A particle in a floor plan of eleven rectangles

· · A B ·
· · C D ·
E F G H I
J · · · ·
K · · · ·

The columns are 1, 1, 2, 1 and 2 wide, and the rows, from the top, 1, 2, 2, 4 and 2 high. Bound the lowest eigenvalue λ of the continuum −∇² in the lettered region, with ψ = 0 on its walls. Which shared edges matter most to the lower bound?

Bounds are rounded outwards (lower ones down, upper ones up). Gaps and losses come from the printed bounds.

Enlarging the region lowers λ, so the enclosing 7×11 box gives λ ≥ π²(1/49 + 1/121) ≥ 0.2829. Rounding it into a disc of the same area 29 also lowers it (Faber–Krahn), so λ ≥ 2.4048²π/29 ≥ 0.6264. Along a wall-to-wall chord of length ℓ, the kinetic energy is at least π²/ℓ² per unit probability. Summed over the axis-parallel chords through a point, 1/ℓ² is 1/64 + 1/49 = 113/3136 in E; 1/49 + 1/25 = 74/1225 in G and H; 1/25 + 1/9 = 34/225 in A, B, C and D; 1/49 + 1/4 = 53/196 in F and I; 1/64 + 1 = 65/64 in J and K. So λ ≥ 113π²/3136 ≥ 0.3556.

The inscribed 3×5 rectangle ABCDGH gives λ ≤ 34π²/225 ≤ 1.492. A better trial state mixes the normalized ground states of two rectangles, each extended by zero: u₁ on ABCDGH (3×5, level 1.492) and u₂ on EFGHI (7×2, level 2.669). Where they overlap, (∫uᵢuⱼ, ∫∇uᵢ·∇uⱼ) is (0.363, 0.217) for u₁u₂. These are rounded to the safe side, and ψ = 5u₁ + u₂ has ∫ψ² ≥ 29.63 and ∫|∇ψ|² ≤ 42.139, so λ ≤ 1.423.

Hersch's method gives each shared edge its own number p, and adds p∫ψ² over that edge to the energy on one side and −p∫ψ² on the other, which changes nothing in total. Each rectangle then separates into intervals with these Robin coefficients at their ends (∞ at walls), and λ is at least the lowest rectangle's level. The table gives each interval's two coefficients and its ground state, with rounded constants and coordinates measured within the rectangle, and adds up the exact levels, each rounded down.

rectangle | x ends: ground state | y ends: ground state | level ≥
A | (∞, 0.65): sin(1.06x) | (−0.96, ∞): sin(0.345(1−y)) | 1.124 + 0.119 = 1.243
B | (−0.65, ∞): sin(0.990(1−x)) | (−0.91, ∞): sin(0.515(1−y)) | 0.979 + 0.265 = 1.244
C | (∞, 0.56): sin(1.03x) | (−0.14, 0.96): sin(0.418(2−y) + 0.41) | 1.068 + 0.175 = 1.243
D | (−0.56, ∞): sin(1.10(1−x)) | (−0.29, 0.91): sin(0.180(2−y) + 0.20) | 1.209 + 0.032 = 1.241
E | (∞, −1.18): sinh(0.748x) | (2.93, ∞): sin(1.35(2−y)) | −0.560 + 1.834 = 1.274
F | (1.18, −1.11): sinh(1.10x + 1.7) | (∞, ∞): sin(πy/2) | −1.214 + 2.467 = 1.253
G | (1.11, 0.31): sin(0.708x + 0.57) | (∞, 0.14): sin(0.866y) | 0.501 + 0.749 = 1.250
H | (−0.31, 1.13): sin(0.606(1−x) + 0.49) | (∞, 0.29): sin(0.936y) | 0.366 + 0.875 = 1.241
I | (−1.13, ∞): sinh(1.10(2−x)) | (∞, ∞): sin(πy/2) | −1.217 + 2.467 = 1.250
J | (∞, ∞): sin(πx) | (2.93, −2.93): exp(2.93y) | 9.869 − 8.585 = 1.284
K | (∞, ∞): sin(πx) | (∞, −2.93): sinh(2.93y) | 9.869 − 8.585 = 1.284

Hence λ ≥ 1.241, set by D and H. Subdividing tightens this. Each row below uses the optimal p on its grid for the lower bound, and Rayleigh–Ritz with piecewise biquadratic functions for the upper one. Graded parts grow as 1:3:5:… from both ends.

parts per side | numbers p | functions | lower | upper | gap/upper | time
1 | 12 | 25 | 1.246 | 1.350 | 7.7% | 10 ms
2 equal | 68 | 137 | 1.272 | 1.330 | 4.4% | 40 ms
4 equal | 312 | 625 | 1.296 | 1.324 | 2.1% | 60 ms
8 equal | 1328 | 2657 | 1.309 | 1.322 | 0.98% | 0.1 s
8 graded | 1328 | 2657 | 1.3146 | 1.3204 | 0.44% | 0.2 s
16 graded | 5472 | 10945 | 1.3185 | 1.3202 | 0.13% | 0.9 s

The certificate's 1.241 closes 89% of the gap between Faber–Krahn's 0.6264 and the upper bound 1.3202.

The undivided rectangles give 1.246 with optimal p. Here one edge at a time is held at p = 0, a plain Neumann cut, and the others are re-optimized.

edge | size of its best p | λ ≥ | loss
C–D | 0.56 | 1.072 | 0.174
F–G | 1.11 | 1.088 | 0.158
H–I | 1.13 | 1.118 | 0.128
A–C | 0.96 | 1.141 | 0.105
G–H | 0.31 | 1.196 | 0.050
C–G | 0.14 | 1.214 | 0.032
E–F | 1.19 | 1.230 | 0.016
D–H | 0.29 | 1.231 | 0.015
B–D | 0.91 | 1.231 | 0.015
A–B | 0.65 | 1.240 | 0.006
E–J | 2.94 | 1.242 | 0.004
J–K | 2.94 | 1.246 | <0.001

The largest p, 2.94 at E–J (tied with one other), isn't the most needed: its two rectangles hold 0.1% of the best trial state, and those of C–D hold 49%.